Four electrons in a row of four wells, in one dimension

Four electrons (ħ = m = 1) move in the continuum on the whole line, in the potential v(x) = −4/cosh²(x + 3) − 4.5/cosh²(x + 1) − 4/cosh²(x − 1) − 4/cosh²(x − 3). They have the softened Coulomb repulsion w(r) = 2/√(r² + 1). E is the lowest singlet, and E′ the lowest triplet.

Bounds, including those on v, orbital energies and Onsager's cost, are rounded outwards (lower ones down, upper ones up). Gaps and the percentage recovered come from the printed numbers.

Cutting the line at ±8 with Neumann conditions can only lower E, and v ≥ −0.001 outside. With one, two, three or four electrons out there, their repulsion dropped and the rest bounded as below, the energy is at least −9.431 − 0.001 = −9.432, −7.298 − 2 × 0.001 = −7.300, −4.208 − 3 × 0.001 = −4.211 or −4 × 0.001 = −0.004. So a lower bound for |x| < 8 holds on the whole line, up to −9.432.

Inside the cuts, orbitals 1 to 4 have energies of at least −4.208, −3.770, −3.347, −3.076. Dropping w gives E ≥ −2 × 4.208 − 2 × 3.770 = −15.956.

Onsager: w is positive definite, so the four electrons with countercharges 0.9, 1.1, 0.9 and 1 at −3, −1, 1 and 3 have energy ≥ 0, self-terms included. In place of their repulsion, v gains 0.9w(|x + 3|) + 1.1w(|x + 1|) + 0.9w(|x − 1|) + w(|x − 3|), at a cost of ½(4 + 0.9² + 1.1² + 0.9² + 1²)w(0) + 2.88w(2) + 1.91w(4) + 0.9w(6) ≤ 11.629. The new levels inside the cuts give E ≥ −2 × 0.170 + 2 × 0.038 − 11.629 = −11.893, recovering 76% of w's effect (about 5.32).

A preliminary trial state gives E ≤ −10.62. Bazley's inequality w ≥ P[P(w + c)⁻¹P]⁻¹P − c holds for any projection P and shift c > 0. If P keeps the orbital products with energy under the cutoff −10.62 + 6c, all others stay at or above −10.62, and a finite matrix gives the bound. Projected singly, the pairs in the orbitals (1,1,2,2), even or odd under exchange, would trade means for harmonic means:
pair | number | ⟨w⟩ | 1/⟨1/(w + 0.3)⟩ − 0.3
(1,1) even | 1 | 1.446 | 1.313
(1,2) odd | 3 | 1.006 − 0.189 ≈ 0.817 | 0.747
(1,2) even | 1 | 1.006 + 0.189 ≈ 1.195 | 1.023
(2,2) even | 1 | 1.195 | 0.977
First order is about −15.956 + 1.446 + 3 × 0.817 + 1.195 + 1.195 ≈ −9.669. The cutoff −8.82 keeps 403 singlets and gives −10.632. The best trial state's main configurations in the first eight orbitals have these uncertified weights.
orbitals | energy | in that matrix's lowest state | in the best trial state
(1,1,2,2) | −2 × 4.208 − 2 × 3.770 = −15.956 | 0.3681 | 0.3677
(1,2,2,3) | −4.208 − 2 × 3.770 − 3.347 = −15.095 | 0.2191 | 0.2192
(1,1,2,4) | −2 × 4.208 − 3.770 − 3.076 = −15.262 | 0.2044 | 0.2041
(1,2,3,4) | −4.208 − 3.770 − 3.347 − 3.076 = −14.401 | 0.0508 | 0.0508
(1,1,3,3) | −2 × 4.208 − 2 × 3.347 = −15.110 | 0.0374 | 0.0375
(1,2,3,3) | −4.208 − 3.770 − 2 × 3.347 = −14.672 | 0.0217 | 0.0218
(1,1,2,3) | −2 × 4.208 − 3.770 − 3.347 = −15.533 | 0.0157 | 0.0156
all others | – | 0.0828 | 0.0833

Rayleigh–Ritz with walls at ±8 gives upper bounds, and gaps are relative to w's effect, 5.32.
c | cutoff | Neumann states | lower | upper | gap | time
0.3 | −8.82 | 403 | −10.6320 | −10.6308 | 0.023% | 0.13 s
0.7 | −6.42 | 1095 | −10.63131 | −10.63102 | 0.0055% | 0.63 s
So −10.63131 ≤ E ≤ −10.63102. The trial state has ⟨Σw⟩ ≈ 4.67 and largest natural occupations 1.880, 1.776, 0.232, 0.107, with 0.93, 1.11, 0.91 and 1.05 electrons nearest to x = −3, −1, 1 and 3.

The same method encloses the other states.
state | bound without w (inside the cuts) | main orbitals and weight | lower | upper | minus E
lowest triplet | −15.533 | (1,1,2,3), 49% | −10.46701 | −10.46666 | [0.16401, 0.16465]
lowest quintet | −14.401 | (1,2,3,4), 90% | −10.04089 | −10.04066 | [0.59013, 0.59065]
The ratio of the quintet's excitation energy to the triplet's lies in [3.584, 3.602].

Other repulsions give:
w | E | E′ − E
0.2/√(r² + 1) | [−15.33848, −15.33838] | [0.37335, 0.37354]
0.5/√(r² + 1) | [−14.45743, −14.45719] | [0.31142, 0.31190]
1/√(r² + 1) | [−13.09226, −13.09158] | [0.23893, 0.24034]
3/√(r² + 1) | [−8.37852, −8.37781] | [0.02681, 0.12552]